Delsarte–Yudin and Cohn–Woo three-point bounds for 10 axes on ℝP³ with the long-range repulsion −r^(3/2)

N = 10 undirected axes in ℝ⁴ act as classical particles. Two at an angle θ have the distance r = sin θ. (As unit quaternions they are orientations of a rigid body, and θ is half the rotation angle.) The energy E sums −r^(3/2) over all 45 pairs, and E₀ is its minimum.

Bounds are rounded outwards (lower ones down, upper ones up). The percentages that pairs and triples leave or close come from the printed bounds, and shares of the slack are rounded so that they add up.

With t = cos²θ, a pair has f(t) = −(1 − t)^(3/4). The zonal polynomials of ℝP³ are P₁ = (4t − 1)/3, P₂ = (16t² − 12t + 1)/5, P₃ = (64t³ − 80t² + 24t − 1)/7, P₄ = (256t⁴ − 448t³ + 240t² − 40t + 1)/9, … By the addition theorem, each structure factor S_k = 1 + (1/5) Σ_pairs P_k(t) is a sum of squares. For h = Σ c_k P_k,
E = 50 c₀ − 5 h(1) + Σ_pairs (f − h) + 5 Σ_(k≥1) c_k S_k,
so E₀ ≥ 50 c₀ − 5 h(1) if h ≤ f and c₁, c₂, … ≥ 0.

Where should h touch f? The uniform moments are ⟨t^j⟩ = 1/4, 1/8, … If S₁ to S_m vanished, a particle's 9 partners would have Σ t^j = 10⟨t^j⟩ − 1 = 3/2, 1/4, … up to j = m. Rule m, the Gauss or Radau quadrature for these sums, puts w partners at each root t of a polynomial. As f's derivatives are nonnegative, its Hermite interpolant there is an h ≤ f. Each has c_k ≥ 0, and proves E₀ ≥ 5 Σ w f. The last column is the rule's own 1 + Σ w P_(m+1)(t), which no real configuration can make negative. All entries are calculated from the unrounded t and w.
m | polynomial | t (w) | f(t) | lower bound | S_(m+1)
1 | 6t − 1 | 1/6 (9) | −0.8722 | −39.2489 | 0
The rule for m = 2 is the same. Rule 1 has S₃ = 2.4, S₄ = 0.12, S₅ = 1.1, S₆ = 1.5, S₇ = 0.34, and nothing negative up to k = 12, so by duality those degrees add nothing.

The tangent at t = 0.15 is, to 5 decimals,
h = −0.88525 + 0.7811(t − 0.15)
= −1.00241 + 0.7811t
= −0.80714 + 0.58582 P₁.
Here f − h = (t − 0.15)² f⁽²⁾(ξ)/2 ≥ 0, h(1) = −0.2213 and E₀ ≥ −39.251.

Rule 1 needs equiangular axes with Σ_z (x·z)(z·y) = (5/2) x·y. Among the 8 triangles on a pair, positive minus negative products of cosines would number (1/2)/√t = 1.2247, so 4.6124 would be positive, which isn't an integer. About one particle, each of its partners would see others at azimuthal cosines 0.29 (×4.612), −0.69 (×3.388), so (from the unrounded values) their structure factors on S² would start 0, 0, 0, 0, 3.78, 1.19, −0.71, first negative at k = 7.

For three distinct particles x, y, z let u = x·y, v = x·z, p = y·z − uv and q = (1 − u²)(1 − v²). The zonal polynomials of the azimuths about x become Q₀ = 1, Q₁ = p, Q₂ = (3p² − q)/2, Q₃ = (5p³ − 3pq)/2, Q₄ = (35p⁴ − 30p²q + 3q²)/8, Q₅ = (63p⁵ − 70p³q + 15pq²)/8, … Averaged over triples, for i, j of the parity of k, M_k[i, j] = 8⟨u^i v^j Q_k⟩ + ⟨u^(i+j) (1 − u²)^k⟩ is positive semidefinite, by the same addition theorem, and the Gram determinant requires q ≥ p². A semidefinite program adds this up to total degree D, and interval arithmetic verifies its bound.
D | moments | nearest shells t (w) with w > 0.06, uncertified | lower bound | seconds
8 | 14 | 0.17 (9) | no gain | 0.3
12 | 33 | 0.17 (9) | no gain | 0.5
16 | 63 | 0.01 (0.6), 0.18 (8.4) | −39.23963 | 0.9
20 | 107 | 0.02 (0.6), 0.18 (8.4) | −39.23908 | 6.6

The best of 1000 numerical descents has, numerically, 2 kinds of site (6 + 4). Its pairs lie at t = 0.028 (×3), 1/9 (×6), 0.173 (×12), 0.195 (×24), where f = −0.9788, −0.9155, −0.8671, −0.8502 (at the unrounded t). Its verified energy gives −39.23908 ≤ E₀ ≤ −39.23804. Random positions average −35.770, so the correlation energy (the amount that the upper bound saves) is 3.468. Pairs alone leave 0.31% of the correlation energy. Triples close 0% of that at D = 8, 0% at D = 12, 85.4% at D = 16 and 90.4% at D = 20, leaving 0.030%.

At D = 16 the gain over pairs (uncertified) falls to 46% without M₁ and 95% without M₂. It stays above 95% without any one of q ≥ p², M₀, M₃, M₄ and M₅. These tests don't cover the other constraints. At D = 20, S₁ to S₃ are 0, 0.056, 2.2 in the relaxed optimum (where 0 means under 10⁻⁴) and 2.0×10⁻⁶, 0.061, 2.2 in the trial. On the trial, the certificate's slack comes from penalized triangles (62%), M₃ (20%), M₁ (12%) and smaller terms (6%). No pair's slack can exceed the gap, so interval bounds on it show that a ground state has every r ≥ 0.19.